Magnetization curves of an Ising model on the stacked triangular lattice, with J₁, J₂ and J₃′

The infinite stacked triangular lattice consists of the integer points (x, y, z), with metric R² = x² + xy + y² + 2z². Each site has a spin σ = ±1, and H = Σ J σᵢσⱼ, counting each pair once, with couplings labelled by symmetry class.

class | R² | example | pairs per site
1 | 1 | (0,0,0) to (1,0,0) | 3
2 | 2 | (0,0,0) to (0,0,1) | 1
3′ | 3 | (0,0,0) to (1,1,0), Δz = 0 | 3

Bound the least energy per site E₀ at each magnetization M from 0 to 1, for (J₁, J₂, J₃′) = (4, 1, 1), (5, −3, 3) and (4, 3, −4).

With spatial averages M = ⟨σ⟩ and C = ⟨σᵢσⱼ⟩, the energy per site is E = 3J₁C₁ + J₂C₂ + 3J₃′C₃′. An inequality that holds in every state of a small cluster can be averaged over all the cluster's symmetry images. That makes it a linear constraint on these moments in any configuration, periodic or not. Below, a, b, c, … are the values on a cluster's sites, in order, and brackets give the classes of their pairs. Coexisting domains of two structures attain the chord between their points (M, E). Kanamori's method proves a chord to be E₀ by writing E minus the chord as a sum of nonnegative terms.

For (4, 1, 1), E = 12C₁ + C₂ + 3C₃′. A search of periodic cells suggests these structures, with moments (M, C₁, C₂, C₃′):
I: σ = −1 only where y + z ≡ 0 mod 2 (2-site cell); (0, −1/3, −1, −1/3); E = −6
II: σ = −1 only at (0,0,0), with periods (1,0,1), (1,0,−1), (0,2,0) (4-site cell); (1/2, 0, 0, 0); E = 0
III: σ = +1 everywhere; (1, 1, 1, 1); E = 16

On the pair a (0,0,0), b (0,0,1) [in class 2], L₁ = ⟨(1−a)(1−b)⟩ = 1 − 2M + C₂ ≥ 0.
On the centred triangle a (1,−1,0), b (−1,0,0), c (0,0,0), d (0,1,0) [ac, bc, cd in class 1; ab, ad, bd in 3′], ⟨(a+b+c+d−1)²⟩ = 5 − 8M + 6C₁ + 6C₃′ ≥ 1, as the sum is odd, so L₂ = 2 − 4M + 3C₁ + 3C₃′ ≥ 0.
On the rhombus a (0,0,0), b (1,0,0), c (0,1,0), d (1,1,0) [ab, ac, bc, bd, cd in 1; ad in 3′], ⟨(a+b+c+d−1)²⟩ = 5 − 8M + 10C₁ + 2C₃′ ≥ 1, so L₃ = 2 − 4M + 5C₁ + C₃′ ≥ 0.
Chord I–II is exact, as E − (12M − 6) = L₁ + (1/4)L₂ + (9/4)L₃ ≥ 0.
On (0,0,0), (1,1,0) [in class 3′], L₄ = ⟨(1−a)(1−b)⟩ = 1 − 2M + C₃′ ≥ 0.
On (0,0,0), (1,0,0) [in class 1], L₅ = ⟨(1−a)(1−b)⟩ = 1 − 2M + C₁ ≥ 0.
Chord II–III is exact, as E − (32M − 16) = L₁ + 3L₄ + 12L₅ ≥ 0.

So in a field, with energy E − hM, M = 0 for 0 < h < 12, M = 1/2 for 12 < h < 32 and M = 1 for h > 32. A linear program at fixed M also bounds E₀, starting from the range that the one-site moment leaves each term alone (Fréchet's inequalities). The table gives its bound at the M of I and II as larger clusters are admitted, and the worst gap there, relative to the 6 by which I beats a random arrangement with the same M, which has E = 0.

M | 0 | 1/2 | gap
each term alone (Fréchet) | −16 | 0 | 167%
plus L on ≤ 4 sites | −6 | 0 | 0

For (5, −3, 3), E = 15C₁ − 3C₂ + 9C₃′. The candidates are:
IV: σ = −1 only where y ≡ 0 mod 2 (2-site cell); (0, −1/3, 1, −1/3); E = −11
V: σ = −1 only at (0,0,0), with periods (0,0,1), (2,0,0), (0,2,0) (4-site cell); (1/2, 0, 1, 0); E = −3
III: M = 1, E = 21

Chord IV–V is exact, as E − (16M − 11) = (5/2)L₂ + (3/2)L₃ + 3(1 − C₂) ≥ 0.
Chord V–III is exact, as E − (48M − 27) = 9L₄ + 15L₅ + 3(1 − C₂) ≥ 0.
So M = 0 for 0 < h < 16, M = 1/2 for 16 < h < 48 and M = 1 for h > 48. At M = 0 the linear program's bound, with Fréchet's inequalities always kept, drops from −11 to −15 without L₂ and −15 without L₃. No other single L matters there.

For (4, 3, −4), E = 12C₁ + 3C₂ − 12C₃′. The candidates are:
VI: σ = −1 only where 2x − 2y + 3z ≡ 0, 1, 2 mod 6 (6-site cell); (0, −1/3, −1, 1); E = −19
VII: σ = −1 only where x − y − z ≡ 0 mod 3 (3-site cell); (1/3, −1/3, −1/3, 1); E = −17
III: M = 1, E = 3

On (0,0,0), (1,0,0), (0,1,0) [all pairs in class 1], (a+b+c)² ≥ 1 gives L₆ = 1 + 3C₁ ≥ 0.
Chord VI–VII is exact, as E − (6M − 19) = 3L₁ + 4L₆ + 12(1 − C₃′) ≥ 0.
Chord VII–III is exact, as E − (30M − 27) = 3L₁ + 12L₅ + 12(1 − C₃′) ≥ 0.
So M = 0 for 0 < h < 6, M = 1/3 for 6 < h < 30 and M = 1 for h > 30. At M = 0 the linear program's bound drops from −19 to −111/5 without L₆. No other single L matters there.

The searches whose results were kept took 0.01 s, with candidate clusters and inequalities already listed.